Is there a complete gap above band 6 of a simple cubic lattice with space group P4̄3n?

An atom in the infinite continuum has H = −∇² + V with

V = 2 (cos 2x cos y − cos 2x cos z + cyclic) − 3 (sin 2x sin y sin z + cyclic).

Lengths are in units of a/2π and energies of (2πħ/a)²/2m, for a cube of side a. Reciprocal vectors G = (h, j, l) have integer entries, and |G|² = h² + j² + l². Bound Δ = min E₇(k) − max E₆(k), over the whole Brillouin zone of the primitive cell. “+ cyclic” adds the two images, under x → y → z → x, of all the terms before it in its sum.

Bounds are rounded outwards (lower ones down, upper ones up), and squared distances are rounded up. Percentages and bounds on Δ come from the printed numbers, unless marked “before rounding” or “by slope”.

Term by term V ≥ −(2×6 + 3×3) = −21, and subdividing the cell proves V ≥ v = −8.01. Treated as separate oscillators (uncertified), the wells give Δ ≈ 1.6.

well at (in units of π) | per primitive cell | V | curvatures κ | quanta √(2κ) | lowest level
(0, 1, 1/2) | 6 | −8.00 | 12.0, 12.0, 16.0 | 4.90, 4.90, 5.66 | −0.27
(1/3, 1/3, 1/3) | 8 | −5.85 | 9.74, 9.74, 15.6 | 4.41, 4.41, 5.59 | 1.36

Symmetry and time reversal leave 1/48 of the zone, a tetrahedron with corners Γ = (0, 0, 0), X = (1/2, 0, 0), M = (1/2, 1/2, 0) and R = (1/2, 1/2, 1/2), where |k|² ≤ 3/4. Plane waves up to a cutoff give upper bounds. On the rest H(k) ≥ d(G) = (|G| − |k|max)² − 8.01. If every d exceeds 0, subtracting Σ V|G⟩⟨G|V/(d) over them (Schur) gives a lower matrix, whose levels below 0 are lower bounds at every k. Where a coarse search puts the edges, the two matrices give:

G² up to | waves | least d | E₆ at M | E₇ at R
3 | 27 | (√4 − 0.866)² − 8.01 ≈ −6.7 | ≤ 0.501, no lower bound | ≤ 0.487, no lower bound
6 | 81 | (√8 − 0.866)² − 8.01 ≈ −4.2 | ≤ −0.633, no lower bound | ≤ 0.025, no lower bound
10 | 147 | (√11 − 0.866)² − 8.01 ≈ −2.0 | ≤ −1.034, no lower bound | ≤ −0.232, no lower bound
16 | 257 | (√17 − 0.866)² − 8.01 ≈ 2.6 | [−1.648, −1.305] | [−0.627, −0.382]
22 | 461 | (√24 − 0.866)² − 8.01 ≈ 8.3 | [−1.397, −1.369] | [−0.428, −0.408]

With 461 waves, the symmetry points and corners show that Δ ≤ −0.408 + 1.397 = 0.989:

k | levels for V = 0 | lower bands, roughly | E₆ | E₇
Γ | 0, 1 (×6) | −1.76, −1.47, −1.47, −1.39, −1.39 | [−1.408, −1.390] | [−0.215, −0.203]
X | 1/4 (×2), 5/4 (×8) | −1.64, −1.64, −1.41, −1.41, −1.38 | [−1.405, −1.384] | [−0.166, −0.151]
M | 1/2 (×4), 3/2 (×8) | −1.58, −1.57, −1.49, −1.49, −1.38 | [−1.397, −1.369] | [−0.274, −0.255]
R | 3/4 (×8) | −1.49, −1.48, −1.48, −1.48, −1.48 | [−1.503, −1.477] | [−0.428, −0.408]

In between, use that H(k) − |k|² is affine in k. Cut the domain into eight cells and freeze the six lowest states of each centre. Their top Ritz value is at least E₆ and convex in k, so the corners prove E₆ ≤ −1.293:

corners (worst 6 cells) | top Ritz value there
(1/4, 1/4, 1/4), (1/2, 1/4, 1/4), M, (1/2, 1/2, 1/4) | −1.323, −1.373, −1.293, −1.377
(1/4, 1/4, 1/4), (1/2, 1/4, 0), M, (1/2, 1/4, 1/4) | −1.329, −1.343, −1.301, −1.371
(1/4, 1/4, 0), (1/2, 1/4, 0), M, (1/4, 1/4, 1/4) | −1.354, −1.348, −1.306, −1.332
(1/4, 1/4, 0), X, (1/2, 1/4, 0), (1/4, 1/4, 1/4) | −1.353, −1.308, −1.349, −1.327
(1/4, 1/4, 1/4), X, (1/2, 1/4, 0), (1/2, 1/4, 1/4) | −1.335, −1.311, −1.344, −1.367
Γ, (1/4, 0, 0), (1/4, 1/4, 0), (1/4, 1/4, 1/4) | −1.316, −1.355, −1.355, −1.314

For E₇, cut the domain afresh, and in each cell add to the lower matrix a large multiple of the projector on the centre's six lowest states. That has rank six, so the least eigenvalue μ is still at most E₇. For any point c, μ − |k − c|² is concave in k, so its least value at the corners bounds the whole cell. With rounded entries this gives E₇ ≥ −0.432:

corners (worst 6 cells) | μ there | c | squared distance to c | least difference
(7/16, 7/16, 7/16), (1/2, 3/8, 3/8), (1/2, 1/2, 3/8), R | −0.417, −0.399, −0.413, −0.432 | R | 0.012, 0.032, 0.016, 0 | −0.432
(3/8, 3/8, 3/8), (1/2, 3/8, 3/8), (1/2, 1/2, 3/8), (7/16, 7/16, 7/16) | −0.387, −0.398, −0.415, −0.417 | (0.46, 0.46, 0.41) | 0.016, 0.011, 0.005, 0.002 | −0.420
Γ, X, M, (1/4, 1/4, 1/4) | −0.239, −0.196, −0.335, −0.305 | (0.3, 0.3, 0) | 0.180, 0.130, 0.080, 0.068 | −0.419
(3/8, 3/8, 3/8), (1/2, 3/8, 3/8), (1/2, 1/2, 1/4), (1/2, 1/2, 3/8) | −0.389, −0.398, −0.372, −0.414 | (0.49, 0.49, 0.38) | 0.027, 0.014, 0.018, 0.001 | −0.416
(3/8, 3/8, 3/8), (1/2, 1/4, 1/4), (1/2, 1/2, 1/4), (1/2, 3/8, 3/8) | −0.389, −0.321, −0.376, −0.398 | (0.47, 0.39, 0.36) | 0.010, 0.033, 0.026, 0.002 | −0.402
(1/4, 1/4, 1/4), (1/2, 1/4, 1/4), (1/2, 1/2, 1/4), (3/8, 3/8, 3/8) | −0.299, −0.322, −0.382, −0.388 | (0.43, 0.43, 0.32) | 0.070, 0.043, 0.015, 0.010 | −0.398

Conversely, E₆ ≥ −1.397 at M and E₇ ≤ −0.408 at R, so Δ ≤ 0.989. The slack is the distance to that, as a share of its size. Now bisect the worst cell repeatedly, each half keeping its parent's bound if that is better. Here the corner values and distances aren't rounded. For comparison, the last column uses only that √(E + 8.01) has slope at most 1 in k, with at least as many cells.

cells | max E₆ ≤ | min E₇ ≥ | Δ ≥ | slack | time | Δ ≥, by slope
1 + 1 | −1.084 | −0.586 | 0.498 | 50% | 0.99 s | −3.896
8 + 8 | −1.293 | −0.432 | 0.861 | 13% | 9.6 s | −1.494
40 + 8 | −1.352 | −0.432 | 0.920 | 7.0% | 16 s | −0.450

So 0.920 ≤ Δ ≤ 0.989, and the gap is complete. Before rounding, the cutoff's uncertainty in the two levels behind the upper bound makes up 68% of this interval. The cells that could still hold the edges are too spread out to locate them. The oscillator estimate is about 1.6 to 1.7 times the gap.

The same proof at other depths gives:

V scaled by | max E₆ | min E₇ | Δ
0.25 | [1.139, 1.142] | [0.671, 0.673] | [−0.471, −0.466]
0.5 | [0.460, 0.482] | [0.436, 0.446] | [−0.046, −0.014]
0.75 | [−0.393, −0.381] | [0.070, 0.076] | [0.451, 0.469]
1 | [−1.397, −1.352] | [−0.432, −0.408] | [0.920, 0.989]

The gap opens between 0.5 and 0.75 times this depth.